Pairing of 26 active electrons in shells of a cubic grain: quasi-spin bounds

Above eleven frozen levels, the model keeps five levels at ε = 0, 2, 3, 5, 6 (in model units), with room for Ω = 3, 6, 4, 6, 6 time-reversed pairs. All 26 electrons are paired (seniority 0). With p_j pairs in level j, and S₊ = Σ S_j₊ creating a pair in any state,
H = 4 p₂ + 6 p₃ + 10 p₄ + 12 p₅ − G S₊S₋, G = 0.6.
Bound the lowest energy E in this sector.

Bounds are rounded outwards (lower ones down, upper ones up), and the terms that go into them to the safe side. Gaps come from the printed numbers, unless stated otherwise.

The levels are quasi-spins 3/2, 3, 2, 3, 3, with S_j₊S_j₋ = p_j(Ω_j − p_j + 1). The Fermi sea p = (3, 6, 4, 0, 0) gives E ≤ 48 − 0.6·(3·1 + 6·1 + 4·1) = 40.2. The total quasi-spin is ≤ 25/2, so its Casimir gives S₊S₋ ≤ 13·13 = 169 and E ≥ 48 − 0.6·169 = −53.4. The state φ that attains 169 fills each level to 13/25, and has energy (13/25)·180 − 101.4 ≤ −7.8.

Schur complement. The state φ draws 13 of 25 places without replacement, so its energy variance is (13·12/24)·[1704/25 − (180/25)²] ≤ 106.08. Orthogonal to φ the quasi-spin is ≤ 23/2, so S₊S₋ ≤ 12·12 and H ≥ 48 − 0.6·144 = −38.4. The lower root of (−7.8 − E)(−38.4 − E) = 106.08 gives E ≥ −41.6.

Pair vibrations (RPA). Close the lowest three levels, with 13 pairs and energy 48. Let b = S_j₋/√Ω_j above and S_j₊/√Ω_j below. Then b†b is at most the number of excitations and [b, b†] ≤ 1, so Bogoliubov's sum of squares for true bosons, if stable, still bounds H from below. Give the bosons the coupling 0.11, and bound the other 0.49 of G by the Casimir. The modes solve
3/z + 6/(z − 4) + 4/(z − 6) + 6/(10 − z) + 6/(12 − z) = 1/0.11.
At z = 7.18 the left side is at most 0.42 + 1.89 + 3.39 + 2.13 + 1.25 < 1/0.11, so this chemical potential is stable, and the roots below that are ≤ 0.3, 4.64 and 7.18. Their shifts from the closed levels give the zero-point energy, so E ≥ 48 − (0.3 − 0) − (4.64 − 4) − (7.18 − 6) − 0.49·169 ≥ −37.0.

Barta. No off-diagonal element of H is positive, so E is at least the least local energy Hψ/ψ of any ψ > 0. With the amplitude Π x_j^p_j on each placement of the 13 pairs, Hψ/ψ = Σ 2ε_j p_j − G[13 + (Σ p_j/x_j)(Σ (Ω_j − p_j) x_j)]. For x = 1, 0.82, 0.74, 0.54, 0.5, the five lowest of the 670 fillings p and the highest are
(1, 0, 0, 6, 6): 132 − 0.6·(13 + 24.112·9.88) ≥ −18.74
(3, 6, 0, 4, 0): 64 − 0.6·(13 + 17.7245·7.04) ≥ −18.67
(3, 6, 4, 0, 0): 48 − 0.6·(13 + 15.723·6.24) ≥ −18.67
(0, 1, 0, 6, 6): 136 − 0.6·(13 + 24.33063·10.06) ≥ −18.66
(0, 0, 1, 6, 6): 138 − 0.6·(13 + 24.4625·10.14) ≥ −18.63
(0, 3, 4, 0, 6): 108 − 0.6·(13 + 21.064·8.7) ≥ −9.76
So E ≥ −18.74.

Two-level pieces. Write H as a sum of four pieces, each with one step of the spectrum and a share of G, so that E is at least the sum of their minima. With q pairs above level k, a piece is tridiagonal in q, for two quasi-spins that Perron–Frobenius makes maximal.
k | piece | quasi-spins | q | lowest ≥
1 | 4 q − 0.114 S₊S₋ | 3/2, 11 | 10 to 13 | 23.58
2 | 2 q − 0.12 S₊S₋ | 9/2, 8 | 4 to 13 | −5.60
3 | 4 q − 0.264 S₊S₋ | 13/2, 6 | 0 to 12 | −23.60
4 | 2 q − 0.102 S₊S₋ | 19/2, 3 | 0 to 6 | −12.80
Piece 1 has diagonal (24.838, 28.496, 32.61, 37.18) and off-diagonal −0.114·(√396, √528, √390). Shifted by −23.58, its pivots are 1.26, 0.825, 0.713, 6.5 > 0.
Piece 4 has diagonal (−9.282, −8.404, −7.118, −5.424, −3.322, −0.812, 2.106) and off-diagonal −0.102·(√546, √960, √1188, √1200, √990, 24). Shifted by 12.80, its pivots are 3.52, 2.78, 2.09, 1.46, 0.954, 1.19, 9.9 > 0.
Summing all four, E ≥ −18.42.

The projected BCS state (S₁₊ + 0.78 S₂₊ + 0.68 S₃₊ + 0.51 S₄₊ + 0.45 S₅₊)¹³|0⟩/13! has a squared norm of about 59.1, the t¹³ coefficient of (1 + t)³ (1 + 0.6084 t)⁶ (1 + 0.4624 t)⁴ (1 + 0.2601 t)⁶ (1 + 0.2025 t)⁶. It has ⟨p⟩ ≈ 2.24, 3.82, 2.28, 2.52, 2.15 and, from unrounded values, Σ 2ε_j⟨p_j⟩ ≤ 79.8688 and ⟨S₊S₋⟩ ≥ 157.6583, so E ≤ 79.8688 − 0.6·157.6583 ≤ −14.726. Barta's least and greatest local energies Hψ/ψ for a converged ψ > 0 (670 components, 30 ms) give −14.733 ≤ E ≤ −14.732, with ⟨p⟩ ≈ 2.24, 3.81, 2.27, 2.54, 2.14. That upper bound is a gain of 54.932 on the sea, of which this projected state misses 0.011%.

The column G = 0.6 gives the gap from each lower bound above to −14.732, as a share of that gain. The other two use their own gains, and retuned, unrounded bounds.
method | G = 0.15 | G = 0.6 | G = 2.4 | time
Casimir | 1472% | 70% | 13% | <1 ms
Schur | 1381% | 49% | 1.1% | <1 ms
bosons | 296% | 41% | 8.0% | 0.1 s
Barta | 282% | 7.3% | 0.36% | 40 ms
two-level pieces | 184% | 6.7% | 0.32% | 60 ms